Three strictly correlated electrons in a row of two model atoms

On a continuous line, the density ρ is a sum of normalized peaks, with weights 1 for exp(−1.5|x|) and 2 for exp(−1.5|x − 2|). Pairs at distance d repel with w = 1/(d + 1). V is the least mean repulsion of any plan, a joint distribution of the three positions with density ρ.

Bounds on the repulsion are rounded outwards (lower ones down, upper ones up), but the terms of a sum to the nearest. Gaps come from the printed numbers.

Let N(x) be the mean number to the left of x. For falling, convex w, Seidl's plan is optimal (Colombo, De Pascale and Di Marino): draw t uniformly from (0, 1), and put the electrons where N(x) = t, t + 1 and t + 2. It keeps the count in every interval as steady as whole numbers allow. Here the electrons' territories meet at x = 0.77 and 2.02.

To bound its energy, cut t into K equal slices. Since w is convex, a pair's mean repulsion in a slice is at least w at its mean distance (Jensen), and at most the chord of w there, drawn across all distances that the positions' ranges allow (w at the least, if they are unbounded). For K = 5, with the chords from unrounded positions:
t | ranges of the positions | mean positions | repulsion ≥ | ≤
0 to 0.2 | −∞ to −0.67, 0.77 to 1.17, 2.02 to 2.17 | −1.341, 0.974, 2.088 | 0.3017 + 0.2258 + 0.4730 ≥ 1.000 | 1.162
0.2 to 0.4 | −0.67 to −0.21, 1.17 to 1.47, 2.17 to 2.36 | −0.417, 1.329, 2.256 | 0.3642 + 0.2723 + 0.5189 ≥ 1.155 | 1.174
0.4 to 0.6 | −0.21 to 0.06, 1.47 to 1.70, 2.36 to 2.63 | −0.07, 1.59, 2.48 | 0.3759 + 0.2817 + 0.5291 ≥ 1.186 | 1.201
0.6 to 0.8 | 0.06 to 0.37, 1.70 to 1.88, 2.63 to 3.09 | 0.209, 1.792, 2.832 | 0.3871 + 0.2760 + 0.4902 ≥ 1.153 | 1.172
0.8 to 1 | 0.37 to 0.77, 1.88 to 2.02, 3.09 to ∞ | 0.564, 1.948, 3.756 | 0.4195 + 0.2385 + 0.3561 ≥ 1.014 | 1.209

Averaging over the slices, with the last upper bound standing for V in gap/V:
K | V ≥ | V ≤ | gap/V | time
1 | 1.08 | 2.45 | 124% | <0.01 s
2 | 1.09 | 1.46 | 33% | <0.01 s
5 | 1.1016 | 1.1836 | 7.4% | 0.01 s
20 | 1.1070 | 1.1173 | 0.93% | 0.06 s
100 | 1.10789 | 1.10905 | 0.10% | 0.2 s
500 | 1.107993 | 1.108143 | 0.014% | 1 s

The dual certificate is the Kantorovich potential u, whose slope at x is the leftward force from the other electrons when one is at x. With u(−∞) = 0, uncertified and from unrounded positions:
x | ρ | N(x) | the others | u′ | u
−2.5 | 0.019 | 0.013 | 0.8, 2.0 | 0.09 | 0.42
−2 | 0.041 | 0.027 | 0.8, 2.0 | 0.11 | 0.46
−1.5 | 0.087 | 0.058 | 0.9, 2.1 | 0.14 | 0.52
−1 | 0.18 | 0.123 | 1.0, 2.1 | 0.17 | 0.60
−0.5 | 0.39 | 0.260 | 1.3, 2.2 | 0.20 | 0.69
0 | 0.82 | 0.550 | 1.7, 2.5 | 0.22 | 0.80
0.5 | 0.51 | 0.869 | 1.9, 3.4 | 0.24 | 0.91
1 | 0.50 | 1.112 | −1.1, 2.1 | 0.12 | 1.01
1.5 | 0.79 | 1.420 | −0.2, 2.4 | 0.14 | 1.07
2 | 1.5 | 1.975 | 0.7, 4.5 | −0.11 | 1.12
2.5 | 0.73 | 2.516 | 0.0, 1.6 | −0.36 | 0.95
3 | 0.34 | 2.771 | 0.3, 1.9 | −0.29 | 0.79
3.5 | 0.16 | 2.892 | 0.5, 1.9 | −0.22 | 0.66
4 | 0.077 | 2.949 | 0.7, 2.0 | −0.16 | 0.57
4.5 | 0.036 | 2.976 | 0.7, 2.0 | −0.13 | 0.50
5 | 0.017 | 2.989 | 0.7, 2.0 | −0.10 | 0.44

Moving the peaks, with their shapes fixed (K = 200):
centres | V ≥ | V ≤
0, 1 | 1.31230 | 1.31284
0, 1.5 | 1.20619 | 1.20670
0, 3 | 0.95586 | 0.95629
0, 4 | 0.85424 | 0.85463